Ground-state bootstrap of a Fermi–Pasta–Ulam–Tsingou chain with fixed ends

On the whole of ℝ³, with ħ = 1, H = 0.125p_x² + 0.5p_y² + 0.5p_z² + V and
  V = [x² + (y − x)² + (z − y)² + z²] + 0.5[x⁴ + (y − x)⁴ + (z − y)⁴ + z⁴].
Bound the ground energy E₀ on both sides.

Bounds, including derived ones, are rounded outwards (lower ones down, upper ones up). Widths and growth factors come from the printed numbers, and keep two significant digits.

Expanded, V = x⁴ − 2x³y + 3x²y² − 2xy³ + y⁴ − 2y³z + 3y²z² − 2yz³ + z⁴ + 2x² − 2xy + 2y² − 2yz + 2z². The ground state is invariant under (x, y, z) → (−x, −y, −z). The partial derivatives of V are
  V_x = 4x³ − 6x²y + 6xy² − 2y³ + 4x − 2y
  V_y = −2x³ + 6x²y − 6xy² + 4y³ − 6y²z + 6yz² − 2z³ − 2x + 4y − 2z
  V_z = −2y³ + 6y²z − 6yz² + 4z³ − 2y + 4z
Stationarity, ⟨[H, O]⟩ = 0, gives
  O = xp_x: ⟨p_x²⟩ = 16⟨x⁴⟩ − 24⟨x³y⟩ + 24⟨x²y²⟩ − 8⟨xy³⟩ + 16⟨x²⟩ − 8⟨xy⟩
  O = yp_y: ⟨p_y²⟩ = −2⟨x³y⟩ + 6⟨x²y²⟩ − 6⟨xy³⟩ + 4⟨y⁴⟩ − 6⟨y³z⟩ + 6⟨y²z²⟩ − 2⟨yz³⟩ − 2⟨xy⟩ + 4⟨y²⟩ − 2⟨yz⟩
  O = zp_z: ⟨p_z²⟩ = −2⟨y³z⟩ + 6⟨y²z²⟩ − 6⟨yz³⟩ + 4⟨z⁴⟩ − 2⟨yz⟩ + 4⟨z²⟩
  O = 4xp_y − yp_x: −8⟨x⁴⟩ + 20⟨x³y⟩ − 18⟨x²y²⟩ + 10⟨xy³⟩ − 24⟨xy²z⟩ + 24⟨xyz²⟩ − 8⟨xz³⟩ + 2⟨y⁴⟩ − 8⟨x²⟩ + 12⟨xy⟩ − 8⟨xz⟩ + 2⟨y²⟩ = 0
  O = 4xp_z − zp_x: −4⟨x³z⟩ + 6⟨x²yz⟩ − 8⟨xy³⟩ + 18⟨xy²z⟩ − 24⟨xyz²⟩ + 16⟨xz³⟩ + 2⟨y³z⟩ − 8⟨xy⟩ + 12⟨xz⟩ + 2⟨yz⟩ = 0
So E₀ = ⟨ε⟩, with ε = 3x⁴ − 6x³y + 9x²y² − 6xy³ + 3y⁴ − 6y³z + 9y²z² − 6yz³ + 3z⁴ + 4x² − 4xy + 4y² − 4yz + 4z².

Every state has ⟨O†O⟩ ≥ 0, and the ground state also has ⟨O†[H, O]⟩ ≥ 0, as O cannot lower its energy. For O = ∂_x + W, with a polynomial W, these are ⟨P⟩ ≥ 0 and ⟨N⟩ ≥ 0, where
  P = 4xV_x + W² − W_x, N = ½V_xx − 2WV_x + 0.125W_x² + 0.5W_y² + 0.5W_z², and likewise in the other variables, with their own ⟨p²⟩ from above as the first term of P.

From below:
  O = ∂_x + 4x − 0.9y − 0.2z: P₁ = 16x⁴ − 24x³y + 24x²y² − 8xy³ + 32x² − 15.2xy − 1.6xz + 0.81y² + 0.36yz + 0.04z² − 4
  O = ∂_y − 0.9x + 2.2y − 0.6z: P₂ = −2x³y + 6x²y² − 6xy³ + 4y⁴ − 6y³z + 6y²z² − 2yz³ + 0.81x² − 5.96xy + 1.08xz + 8.84y² − 4.64yz + 0.36z² − 2.2
  O = ∂_z − 0.2x − 0.6y + 2.2z: P₃ = −2y³z + 6y²z² − 6yz³ + 4z⁴ + 0.04x² + 0.24xy − 0.88xz + 0.36y² − 4.64yz + 8.84z² − 2.2
  ε − 0.125P₁ − 0.5P₂ − 0.5P₃ = x⁴ − 2x³y + 3x²y² − 2xy³ + y⁴ − 2y³z + 3y²z² − 2yz³ + z⁴ − 0.425x² + 0.76xy + 0.1xz − 0.70125y² + 0.595yz − 0.605z² + 2.7
This equals 2.52 + vᵀGv, where the positive pivots of G's Gaussian elimination show that it is a sum of squares:
  v = (z², yz, y², xz, xy, x², 1), G = [1, −1, 0.61, 0, −0.19, −0.13, −0.3025; −1, 1.78, −1, 0.19, 0.15, 0.08, 0.2975; 0.61, −1, 1, −0.15, −1, 0.41, −0.350625; 0, 0.19, −0.15, 0.26, −0.08, 0, 0.05; −0.19, 0.15, −1, −0.08, 2.18, −1, 0.38; −0.13, 0.08, 0.41, 0, −1, 1, −0.2125; −0.3025, 0.2975, −0.350625, 0.05, 0.38, −0.2125, 0.18], pivots ≈ 1.0, 0.78, 0.43, 0.21, 0.088, 0.46, 0.0039
Hence E₀ ≥ 2.52.

Give weight 1 to x, y and z and weight 2 to each momentum. Both conditions, for all O up to a total weight, and stationarity, for products of two such O, form a semidefinite program in the moments. Its least and greatest ⟨H⟩ bound E₀, and its duals are checked exactly. The width between the bounds is relative to the zero-point energy, E₀ − min V ≈ 2.79.

constraints | free moments | lower | upper | width | seconds
⟨V⟩ with position moments only | 21 | 0 | none | — | 0.02
weight 2, without ⟨O†[H, O]⟩ ≥ 0 | 18 | 2.55 | none | — | 0.03
weight 2 (13 operators) | 18 | 2.55 | 3.16 | 0.22 | 0.05
weight 3 (32 operators) | 52 | 2.79087 | 2.803 | 0.0043 | 0.2
weight 4 (71 operators) | 109 | 2.7915132 | 2.791564 | 1.8×10⁻⁵ | 3
weight 5 (140 operators) | 225 | 2.79151498 | 2.79151502 | 1.4×10⁻⁸ | 33

Trial states give E₀ ≤ 2.992 (Hartree product) and E₀ ≤ 2.79151499 (24 oscillator states a variable). The bootstrap's upper bound passes the first at weight 3.

With constraints left out at weight 3, each bound's distance from the opposite end of the best interval, [2.79151498, 2.79151499], grows by the factor in brackets:

restriction | lower | upper
momenta appear in no product | 2.7884 (×4.8) | 3.07 (×24)
no O above weight 2 mixes variables | 2.709 (×130) | 2.90 (×9.4)
⟨O†O⟩ only to weight 2 | 2.55 (×370) | 3.16 (×32)
no O of weight 3 acts on x | 2.764 (×43) | 2.867 (×6.6)
no O of weight 3 acts on z | 2.692 (×150) | 2.98 (×16)

The same constraints bound other means. The further columns are uncertified.

mean of | certified at weight 3 | a loose optimum at weight 2, without ⟨O†[H, O]⟩ ≥ 0 | Hartree product state
x² | [0.1225, 0.1238] | 0.1405 | 0.10
y² | [0.2394, 0.2427] | 0.28 | 0.18
z² | [0.2194, 0.2219] | 0.25 | 0.19
xy | [0.0547, 0.0564] | 0.064 | 0 within 10⁻⁴
yz | [0.0745, 0.0770] | 0.085 | 0 within 10⁻⁴
xz | [0.0254, 0.0268] | 0.030 | 0 within 10⁻⁴
x⁴ | [0.0440, 0.0460] | 0.02067 | 0.029
p_x² | [2.274, 2.287] | 1.99 | 2.50

The loose optimum has ⟨x⁴⟩/⟨x²⟩² = 1.05, while the true ratio is in [2.87, 3.07]. The covariance of x and y is in [0.0547, 0.0564], so they are correlated. The variance of z is at least 0.219, so the dipole sum rule makes its polarizability at least 4 × 0.219² ≥ 0.191.